A Delsarte–Yudin test of the axes through a Reed–Solomon code of length 5 and dimension 2 over GF(5) as a ground state of 1/(r² + 1)² on ℝP¹⁹

N = 25 undirected axes in ℝ²⁰ act as classical particles. Two at an angle θ have the distance r = sin θ. The energy E sums 1/(r² + 1)² over all 300 pairs, and E₀ is its minimum. The candidate is the axes through the values of all polynomials of degree below 2 over GF(5) at 5 fixed points, with each symbol replaced by a vertex of a regular simplex in ℝ⁴ centred at 0 and the whole vector normalized.

Bounds are rounded outwards (lower ones down, upper ones up). Unlike other decimals, differences from a bound (also as percentages) use its printed value.

Words that differ in w places have the inner product 1 − (1/4)w. Any 2 symbols determine a word, so inclusion–exclusion counts its partners as 20 at w = 4, 4 at w = 5. For axes these inner products are squared.

With t = cos²θ, a pair has f(t) = 1/(2 − t)². The zonal polynomials of ℝP¹⁹ are P₁ = (20t − 1)/19, P₂ = (176t² − 44t + 1)/133, P₃ = (5824t³ − 3120t² + 360t − 5)/3059, … Decimals are calculated from unrounded values, and then rounded.
t | partners n | f | P₁ | P₂ | P₃
0 | 20 | 1/4 | −1/19 | 1/133 | −5/3059
1/16 | 4 | 256/961 | 1/76 | −17/2128 | 431/195776
So E/N = ½ Σ n f = 5829/1922. The candidate's structure factors S_k = 1 + Σ n P_k are S₁ = 0, S₂ = 85/76, S₃ = 6825/6992, so it's a 1-design. Any configuration's S_k are sums of squares, and for h = Σ c_k P_k,
2E/N = 25c₀ − h(1) + Σ n (f − h) + Σ_(k≥1) c_k S_k.
A bound needs h ≤ f and c₁, c₂, … ≥ 0.

Interpolating f at its own 0, 1/16, 1/16 gives Newton coefficients 1/4, 252/961, 6080/29791, and h = 0.2638651 + (42522/148955) P₁ + (50540/327701) P₂. It proves E₀/N ≥ 2.94653, and misses the candidate by (c₂S₂)/2 ≈ 0.0862.

With S₁ = 0 the 24 partners have the mean t = 1/96, so Jensen's inequality suggests a tangent there. At t = 1/96, f = 9216/36481 and f′ = 0.2539473, so the tangent is h = 0.2626767 + 0.2412499 P₁. The slack f − h = (9216/6967871)(t − 1/96)²(575 − 192t)/(2 − t)² is nonnegative on [0, 1). Hence E₀/N ≥ (25c₀ − h(1))/2 ≈ (25 × 0.2626767 − 0.503927)/2, and
3.03149 ≤ E₀/N ≤ 3.03278.

These bounds differ by 0.00129, which is 0.96% of the 0.135 saved over random positions. Of the slack, 16.1% comes from t = 0 and 83.9% from t = 1/16. The candidate is not a ground state: numerical descent reaches a verified E/N ≤ 3.03167, which is below the candidate's E/N by 0.00111, or 86% of the gap. So 3.03149 ≤ E₀/N ≤ 3.03167.